A particle in a convex heptagon

The vertices are A(1, 0), B(2, 0), C(4, 2), D(3, 4), E(2, 4), F(0, 2) and G(0, 1). Bound the lowest eigenvalue λ of the continuum −∇² with hard walls.

Bounds are rounded outwards (lower ones down, upper ones up), and mean energies are rounded up. Gaps and errors come from the printed bounds.

Each side has a linear function d that vanishes on it, and a point's distance from it is d/|∇d|.

side | function | length | value at (2, 2) | length/distance
AB | d₁ = y | 1 | 2 | 1/2
BC | d₂ = y + 2 − x | 2√2 | 2 | 2
CD | d₃ = 10 − 2x − y | √5 | 4 | 5/4
DE | d₄ = 4 − y | 1 | 2 | 1/2
EF | d₅ = x + 2 − y | 2√2 | 2 | 2
FG | d₆ = x | 1 | 2 | 1/2
GA | d₇ = x + y − 1 | √2 | 3 | 2/3

The area is S = 10.5, the perimeter P = 12.307, and the last column adds up to Q = 7.4167. As d₂ + d₅ = 4, the inradius is R ≤ 4/(√2 + √2) ≤ 1.415. With j = 2.4048255… the first zero of J₀, the classical inequalities for convex regions give:

name | inequality | bound
Hersch | λ ≥ (π/2R)² | 1.232
Makai | λ ≥ (πP/4S)² | 0.8474
Faber–Krahn | λ ≥ πj²/S | 1.730
Pólya–Szegő | λ ≤ j²Q/2S | 2.043
Pólya | λ ≤ (πP/2S)² | 3.390

Next, |∇ψ|² = (1/13)(2∂xψ − 3∂yψ)² + (1/13)(3∂xψ + 2∂yψ)². The longest chords in these directions are (4/5)×(2, −3) (between E and (18/5, 8/5)) and (9/8)×(3, 2) (between G and (27/8, 13/4)). On a chord t×v, the squared derivative along v costs at least π²/t², so λ ≥ π²(25/208 + 64/1053) ≥ 1.786.

Barta's bound is the infimum of −∇²φ/φ for a positive φ. With φ = d₁^0.4 d₂^0.7 d₃^0.8 d₄^0.4 d₅^0.7 d₆^0.4 d₇^0.7 that ratio is

0.24/d₁² + 0.42/d₂² + 0.8/d₃² + 0.24/d₄² + 0.42/d₅² + 0.24/d₆² + 0.42/d₇² − 0.56/(d₁d₂) + 0.64/(d₁d₃) + 0.32/(d₁d₄) + 0.56/(d₁d₅) − 0.56/(d₁d₇) − 1.12/(d₂d₃) + 0.56/(d₂d₄) + 1.96/(d₂d₅) + 0.56/(d₂d₆) − 0.64/(d₃d₄) + 1.12/(d₃d₅) + 1.28/(d₃d₆) + 3.36/(d₃d₇) − 0.56/(d₄d₅) + 0.56/(d₄d₇) − 0.56/(d₅d₆) − 0.56/(d₆d₇).

Exact Bernstein coefficients on 15 triangles show it to be at least 1.38. At (1.7, 1.8), where d = (1.8, 2.1, 4.8, 2.2, 1.9, 1.7, 2.5), it is 1.386. This bound is below Faber–Krahn's.

Crouzeix–Raviart elements prove λ₂ ≥ 3.84, so Temple's bound is mean − variance/(3.84 − mean). The trial states are d₁d₂d₃d₄d₅d₆d₇ times a polynomial. The mean energy and variance below belong to the polynomial that is best for Temple, and Rayleigh's upper bound has its own.

degree | terms | mean | variance | Temple | Rayleigh | gap/Rayleigh | time
0 | 1 | 2.115 | 1.088 | 1.484 | 2.115 | 30% | 10 ms
1 | 3 | 2.0751 | 1.0225 | 1.495 | 2.004 | 25% | 10 ms
2 | 6 | 2.0872 | 0.890 | 1.579 | 1.944 | 19% | 10 ms
4 | 15 | 2.100 | 0.721 | 1.685 | 1.914 | 12% | 20 ms
6 | 28 | 2.097 | 0.613 | 1.745 | 1.907 | 8.5% | 40 ms
8 | 45 | 2.086 | 0.537 | 1.779 | 1.9040 | 6.6% | 60 ms

Lehmann–Goerisch with 766 quintic finite-element functions gives 1.902606 ≤ λ ≤ 1.902611. Measured from the latter, Temple's error at degree 8 is about 89 times Rayleigh's. At G, with 135.0°, ψ grows as r^1.33, but these polynomials as r².